A one-dimensional cluster ABC with contact forces

The real line holds one particle A of mass 5, one particle B of mass 9 and one particle C of mass 5. H = Σpᵢ²/2mᵢ + Σgᵢⱼδ(xᵢ − xⱼ) over three pairs (ħ = 1), where g(AB) = −4, g(AC) = −3 and g(BC) = 1. Is ABC stable, and where is the bottom E of its spectrum?

Decimal bounds, including those on the margin of stability, are rounded outwards (lower ones down, upper ones up). Percentages come from the printed bounds.

A pair of reduced mass μ has the cusp exp(−κ|x|), with κ = −μg: κ(AB) = 4 × 45/14 = 90/7, κ(AC) = 3 × 5/2 = 15/2 and κ(BC) = −1 × 45/14 = −45/14. So AB is bound at −½ × 90/7 × 4 = −180/7 and AC is bound at −½ × 15/2 × 3 = −45/4.

Hall–Post: the internal kinetic energy is the sum of the pairs' relative ones with weights (mᵢ + mⱼ)/19, and each weight divides that pair's energy. Dropping the BC repulsion leaves E ≥ −(180/7)/(14/19) − (45/4)/(10/19) = −22059/392 ≥ −56.2730.

Barta: E is at least the least Hψ/ψ of any positive ψ. The product ψ of the three cusps cancels every δ, and decays in each gap at the rate a = Σκ of the pairs spanning it. With vᵢ = −∂ᵢ ln ψ/mᵢ, the three orderings up to reflection have
ordering | a | v | Hψ/ψ = −Σ½mv² | probability
ABC | 285/14, 30/7 | −57/14, 25/14, 6/7 | −16245/392 − 5625/392 − 90/49 = −11295/196 | 9/32
ACB | 285/14, 135/14 | −57/14, 15/7, 15/14 | −16245/392 − 1125/98 − 2025/392 = −11385/196 | 1/8
BAC | 135/14, 30/7 | −15/14, 15/14, 6/7 | −2025/392 − 1125/392 − 90/49 = −1935/196 | 19/32
The least value, in ACB, proves E ≥ −11385/196 ≥ −58.0868. The probabilities go as 1/Πa, and averaging gives E ≤ −3285/112 ≤ −29.3303.

The v need not be a gradient. Squaring ∂ᵢ + mᵢvᵢ proves E ≥ −max Σ½mv² whenever the separation speeds of two neighbours, before and after their exchange, add up to at least −2g: 8 for AB, 6 for AC and −2 for BC. The optimum rounds to this, with v reversed and negated in mirror images.
ordering | v | Σ½mv²
ABC | −3.23, 1.38, 0.73 | 35.9843
ACB | −3.12, 1.98, 0.63 | 35.92305
BAC | −2.02, 1.37, 2.27 | 35.9363
In ABC, for instance, AB has 4.61 + 3.39 = 8 with BAC and BC has −0.65 − 1.35 = −2 with ACB. Hence E ≥ −35.9843.

For an upper bound, let the rate in a gap depend freely on the two groups that it separates: a = 18.2 for A–BC, 13.4 for B–AC and 7 for C–AB.
ordering | probability | v | Σ½mv² | contacts Σga
ABC | 0.3472 | −3.64, 56/45, 1.4 | 44.99 | −72.8 + 7 = −65.8
ACB | 0.1813 | −3.64, 0.96, 67/45 | 45.40 | −54.6 + 13.4 = −41.2
BAC | 0.4715 | −67/45, 1.28, 1.4 | 18.97 | −53.6 − 21 = −74.6
The unrounded entries give E ≤ −32.6898, and sums of 3, 8 and 24 such functions give −33.1803, −33.5723 and −33.6287 (0.68 s).

Against E ≤ −33.6287, relative gaps are 67% for Hall–Post, 73% for Barta and 6.9% for the unrounded v, whose bound is −35.9519 (8 ms). Dropping the BC repulsion lowers that to −40.063. Uncertified, the optimum's multipliers (and the trial state) give probability 0.350 (0.435) to BAC, 0.395 (0.369) to ABC and 0.255 (0.196) to ACB, while ⟨δ⟩ is 12.74 (12.69) for AB, 7.94 (6.98) for AC and 2.90 (4.40) for BC.

Thresholds are −180/7 for C + AB, −45/4 for B + AC and 0 for A + BC. So ABC is stable, by at least 7.9144 and at most 10.2377, against C + AB.